Driven Jaynes–Cummings model: lowest level of a sector

A doublet (σz = ±1, σ₊ = σ₋† = |↑⟩⟨↓|) couples to an untruncated oscillator a. In units of a's quantum,
H = a†a + 1.5σz + 0.6(aσ₊ + a†σ₋) + 0.25(σ₊ + σ₋).
Enclose the lowest energy E among the states that H connects to |0,↓⟩ (no quanta).

Bounds are rounded outwards (lower ones down, upper ones up). Gaps, misses and percentage errors come from the printed numbers.

aσ₊ annihilates |0,↓⟩, and σ₊ and a†σ₋ alternately generate |0,↓⟩, |0,↑⟩, |1,↓⟩, |1,↑⟩, |2,↓⟩, …. In this chain d(n) = ⟨n|H|n⟩ and β(n) = ⟨n−1|H|n⟩², counting sites from 0.
|j,↓⟩: d(2j) = j − 1.5, β(2j) = 0.36j.
|j,↑⟩: d(2j+1) = j + 1.5, β(2j+1) = 0.0625.
Thus d = −1.5, 1.5, −0.5, 2.5, 0.5, 3.5, 1.5, 4.5, … and β = 0, 0.0625, 0.36, 0.0625, 0.72, 0.0625, 1.08, 0.0625, ….

For any weight q > 0, a link can lower the energy by at most qψ(n)² + (β/q)ψ(n−1)², by a completed square. So H ≥ diag R, with R(n) = d(n) − q(n) − β(n+1)/q(n+1) and q(0) = 0. The weights q(2j) = j and q(2j+1) = 2.5 give
R(2j) = j − 1.5 − j − 0.025 = −1.525,
R(2j+1) = j + 1.5 − 2.5 − 0.36 = j − 1.36.
So R = −1.525, −1.36, −1.525, −0.36, −1.525, … and E ≥ R(0) = −1.525.

Now keep sites 0 to 3 exact. For the tail, q(2j) = 0.9j and q(2j+1) = 2.5 give
R(2j) = j − 1.5 − 0.9j − 0.025 = 0.1j − 1.525,
R(2j+1) = j + 1.5 − 2.5 − 0.4 = j − 1.4.
Beyond site 3, R(n) ≥ R(4) = −1.325 ≥ x = −1.5236, so there the pivots of H − x, eliminated inwards by p(n) = d(n) − x − β(n+1)/p(n+1), are at least q(n). From q(4) = 1.8, rounding down:
p(3): 4.0236 − 0.72/1.8 → 3.6236
p(2): 1.0236 − 0.0625/3.6236 → 1.0063
p(1): 3.0236 − 0.36/1.0063 → 2.6658
p(0): 0.0236 − 0.0625/2.6658 → 0.0001
All are positive, so E ≥ −1.5236. The state ψ = (100, −9, 6) has Σψ² = 10117 and Σdψ² = −15000 + 121.5 − 18 = −14896.5, and the links subtract 2(900√0.0625 + 54√0.36) ≥ 514.8, so ⟨H⟩ ≤ (−14896.5 − 514.8)/10117 ≤ −1.5233.

The coupling lowers the level by S = d(0) − E ≈ 0.0234. Each row is a separate certificate, whose pivots keep more digits than the worked ones.
last site kept | lower (pivots) | upper (chain cut there) | gap/S | time
1 | −1.5239 | −1.5206 | 0.14 | 2 ms
2 | −1.523471 | −1.523394 | 0.0033 | 2 ms
3 | −1.5234464 | −1.5234410 | 2.3e-4 | 2 ms
4 | −1.523445741 | −1.523445676 | 2.8e-6 | 4 ms

The bound −1.525 misses by 6.6% of S, of which 93.3% is ⟨R⟩ − R(0) and 6.7% the dropped squares. Uncertified, ⟨a†a⟩ ≈ 0.00311 and ⟨σz⟩ ≈ −0.983.

Second-order perturbation theory about site 0 gives −1.5 − 0.0625/3 ≈ −1.52083, which is too high by 11% of S. Fourth order adds (0.0625/3²)(0.0625/3 − 0.36/1) ≈ −0.00236, and the sum, −1.52319, is too high by 1.1% of S.

With the couplings scaled by λ, new round weights, and the miss and S taken from each row's upper bound:
λ | bound from the least R | E | its miss/S
0.25 | −1.50313 | [−1.50132, −1.50131] | 139%
0.5 | −1.506250 | [−1.505360, −1.505359] | 17%
1.5 | −1.5938 | [−1.5621, −1.5620] | 51%
2 | −1.7000 | [−1.6413, −1.6412] | 42%
3 | −2.400 | [−2.068, −2.067] | 59%